A particle in a convex heptagon

The vertices are A(0, 0), B(3, 0), C(8, 1), D(9, 3), E(8, 4), F(4, 5) and G(0, 5). Bound the lowest eigenvalue λ of the continuum −∇² with hard walls.

Bounds are rounded outwards (lower ones down, upper ones up), and mean energies are rounded up. Gaps and errors come from the printed bounds.

Each side has a linear function d that vanishes on it, and a point's distance from it is d/|∇d|.

side | function | length | value at (7/2, 5/2) | length/distance
AB | d₁ = y | 3 | 5/2 | 6/5
BC | d₂ = 5y + 3 − x | √26 | 12 | 13/6
CD | d₃ = y + 15 − 2x | √5 | 21/2 | 10/21
DE | d₄ = 12 − x − y | √2 | 6 | 1/3
EF | d₅ = 24 − x − 4y | √17 | 21/2 | 34/21
FG | d₆ = 5 − y | 4 | 5/2 | 8/5
GA | d₇ = x | 5 | 7/2 | 10/7

The area is S = 37, the perimeter P = 24.872, and the last column adds up to Q = 8.8238. As d₁ + d₆ = 5, the inradius is R ≤ 5/(1 + 1) ≤ 2.500. With j = 2.4048255… the first zero of J₀, the classical inequalities for convex regions give:

name | inequality | bound
Hersch | λ ≥ (π/2R)² | 0.3947
Makai | λ ≥ (πP/4S)² | 0.2787
Faber–Krahn | λ ≥ πj²/S | 0.4910
Pólya–Szegő | λ ≤ j²Q/2S | 0.6896
Pólya | λ ≤ (πP/2S)² | 1.115

Next, |∇ψ|² = (∂yψ)² + (∂xψ)². The longest chords in these directions are 5×(0, 1) (between G and A) and 9×(1, 0) (between D and (0, 3)). On a chord t×v, the squared derivative along v costs at least π²/t², so λ ≥ π²(1/25 + 1/81) ≥ 0.5166.

Barta's bound is the infimum of −∇²φ/φ for a positive φ. With φ = d₁^0.7 d₂^0.3 d₃^0.8 d₄^0.6 d₅^0.1 d₆^0.9 d₇ that ratio is

0.21/d₁² + 5.46/d₂² + 0.8/d₃² + 0.48/d₄² + 1.53/d₅² + 0.09/d₆² − 2.1/(d₁d₂) − 1.12/(d₁d₃) + 0.84/(d₁d₄) + 0.56/(d₁d₅) + 1.26/(d₁d₆) − 3.36/(d₂d₃) + 1.44/(d₂d₄) + 1.14/(d₂d₅) + 2.7/(d₂d₆) + 0.6/(d₂d₇) − 0.96/(d₃d₄) + 0.32/(d₃d₅) + 1.44/(d₃d₆) + 3.2/(d₃d₇) − 0.6/(d₄d₅) − 1.08/(d₄d₆) + 1.2/(d₄d₇) − 0.72/(d₅d₆) + 0.2/(d₅d₇).

Exact Bernstein coefficients on 17 triangles show it to be at least 0.471. At (4, 2.7), where d = (2.7, 12.5, 9.7, 5.3, 9.2, 2.3, 4), it is 0.4725. This bound is below Faber–Krahn's.

Crouzeix–Raviart elements prove λ₂ ≥ 1.10, so Temple's bound is mean − variance/(1.10 − mean). The trial states are d₁d₂d₃d₄d₅d₆d₇ times a polynomial. The mean energy and variance below belong to the polynomial that is best for Temple, and Rayleigh's upper bound has its own.

degree | terms | mean | variance | Temple | Rayleigh | gap/Rayleigh | time
0 | 1 | 0.7545 | 0.504 | no bound | 0.7545 | – | 6 ms
1 | 3 | 0.6920 | 0.429 | no bound | 0.6862 | – | 7 ms
2 | 6 | 0.6830 | 0.405 | no bound | 0.6499 | – | 8 ms
4 | 15 | 0.6752 | 0.347 | no bound | 0.6281 | – | 10 ms
6 | 28 | 0.6612 | 0.294 | no bound | 0.6213 | – | 20 ms
8 | 45 | 0.6502 | 0.2468 | 0.1015 | 0.6188 | 84% | 40 ms

Lehmann–Goerisch with 846 quintic finite-element functions gives 0.6162799 ≤ λ ≤ 0.6162802. Measured from the latter, Temple's error at degree 8 is about 200 times Rayleigh's. At B, with 168.7°, ψ grows as r^1.07, but these polynomials as r².